Certified correlations of the spin-(2, ½) Heisenberg asymmetric sawtooth chain

Each cell n ∈ ℤ has spins aₙ and bₙ of lengths 2 and ½ (ħ = 1), and

H = Σₙ [aₙ·bₙ + 0.5 bₙ·aₙ₊₁ + 0.75 aₙ·aₙ₊₁].

Bound the mean of O = aₙ·aₙ₊₁, averaged over n, in every ground state, and then other correlations.

Bounds are rounded outwards (lower ones down, upper ones up). Widths come from the printed bounds.

The spectrum of O runs from −6 to 4. A matrix-product state of bond dimension χ = 48 has energy at most U = −4.3094 per cell. A ground state of H is a trial state for H + tΣₙO, so if that operator's energy is at least L(t), then t⟨O⟩ ≥ L(t) − U.

For t = 2, that operator is the sum of the translates of

K = −(1/6) a₁·b₁ + (7/6) a₂·b₂ − (1/3) b₁·a₂ + (5/6) b₂·a₃ + 1.375 a₁·a₂ + 1.375 a₂·a₃.

The lowest sectors of K begin at −13.917 for total spin 1, −14.1791 for 2 and −13.970 for 3. So ⟨O⟩ ≥ (−14.180 + 4.3094)/2 ≥ −4.936.

For t = −0.5, take

K = 0.37 a₁·b₁ + 0.63 a₂·b₂ + 0.215 b₁·a₂ + 0.285 b₂·a₃ + 0.125 a₁·a₂ + 0.125 a₂·a₃.

The lowest sectors of K begin at −1.957 for total spin 0, −2.116 for 1 and −2.2423 for 2. So ⟨O⟩ ≤ (−2.243 + 4.3094)/(−0.5) ≤ −4.132.

Averaged over translations, any state's density matrix on the consecutive sites b₁, a₂, b₂, a₃, b₃, a₄, b₄ (written b₁…b₄) has equal marginals on its first and last five spins. Minimizing the energy over all such matrices, at round values of t picked with hindsight from the optimization below, gives:

t | L(t) | ⟨O⟩
−1 | −2.857 | ≤ −1.452
−0.5 | −2.226 | ≤ −4.166
−0.2 | −3.5425 | ≤ −3.834
1 | −9.205 | ≥ −4.896
2 | −14.081 | ≥ −4.886
5 | −28.918 | ≥ −4.922

With t optimized for each side, and shown rounded, the interval closes as follows. Each row rests on separate certificates, which are not printed. At infinite t, H drops out, which leaves a bound on O alone, such as an end of its spectrum. Widths are fractions of the operator's spectral range.

best cluster tried of each length, by L(0) | L(0) | best t (lower, upper) | ⟨O⟩ | width | time
a₁b₁a₂ | −5.113 | ∞, −0.6385 | −6 to −4.119 | 19% | 0.09 s
a₁…b₂ | −5.113 | ∞, −0.6385 | −6 to −4.119 | 19% | 0.1 s
a₁…a₃ | −4.486 | 2.85, −0.59 | −4.933 to −4.150 | 7.8% | 0.3 s
a₁…b₃ | −4.475 | 2.98, −0.539 | −4.931 to −4.169 | 7.6% | 0.5 s
b₁…b₄ | −4.454 | 1.597, −0.544 | −4.884 to −4.170 | 7.1% | 0.7 s

Without any U, b₁…b₄ allows −5.001 to 4; with U = −3.49999 (χ = 1), −5.001 to −2.892; with U = −4.108 (χ = 2), −4.962 to −3.839; with U = −4.267 (χ = 4), −4.907 to −4.095.

The same method bounds other means. The last two columns, from the density matrix that gives L(0) and from the trial state, are uncertified.

operator | spectral range | proved on b₁…b₄ | width | at L(0) | trial state
aₙ·bₙ | 2.5 | −1.5 to −1.026 | 19% | −1.449 | −1.421
bₙ·aₙ₊₁ | 2.5 | 0.481 to 1 | 21% | 0.898 | 0.849
aₙ·aₙ₊₁ | 10 | −4.884 to −4.170 | 7.1% | −4.604 | −4.417
bₙ·bₙ₊₁ | 1 | −0.397 to 0.047 | 44% | −0.208 | −0.194
aₙ·bₙ₊₁ | 2.5 | 0.510 to 1 | 20% | 0.898 | 0.889
bₙ·aₙ₊₂ | 2.5 | −1.241 to −0.250 | 40% | −0.865 | −0.680
aₙ·aₙ₊₂ | 10 | 2.605 to 4 | 14% | 3.727 | 3.171
bₙ·bₙ₊₂ | 1 | −0.072 to 0.25 | 32% | 0.185 | 0.165
aₙ·bₙ₊₂ | 2.5 | −1.291 to −0.333 | 38% | −0.865 | −0.789

These averages over n have consequences. The spins aₙ and bₙ are entangled for at least some n, as −1.026 < −1, the limit for separable states. The term 0.5 bₙ·aₙ₊₁ has a positive mean energy, at least 0.240. The spins aₙ and aₙ₊₁ are entangled for at least some n, as −4.17 < −4. The signs of ⟨bₙ·bₙ₊₁⟩ and ⟨bₙ·bₙ₊₂⟩ stay open.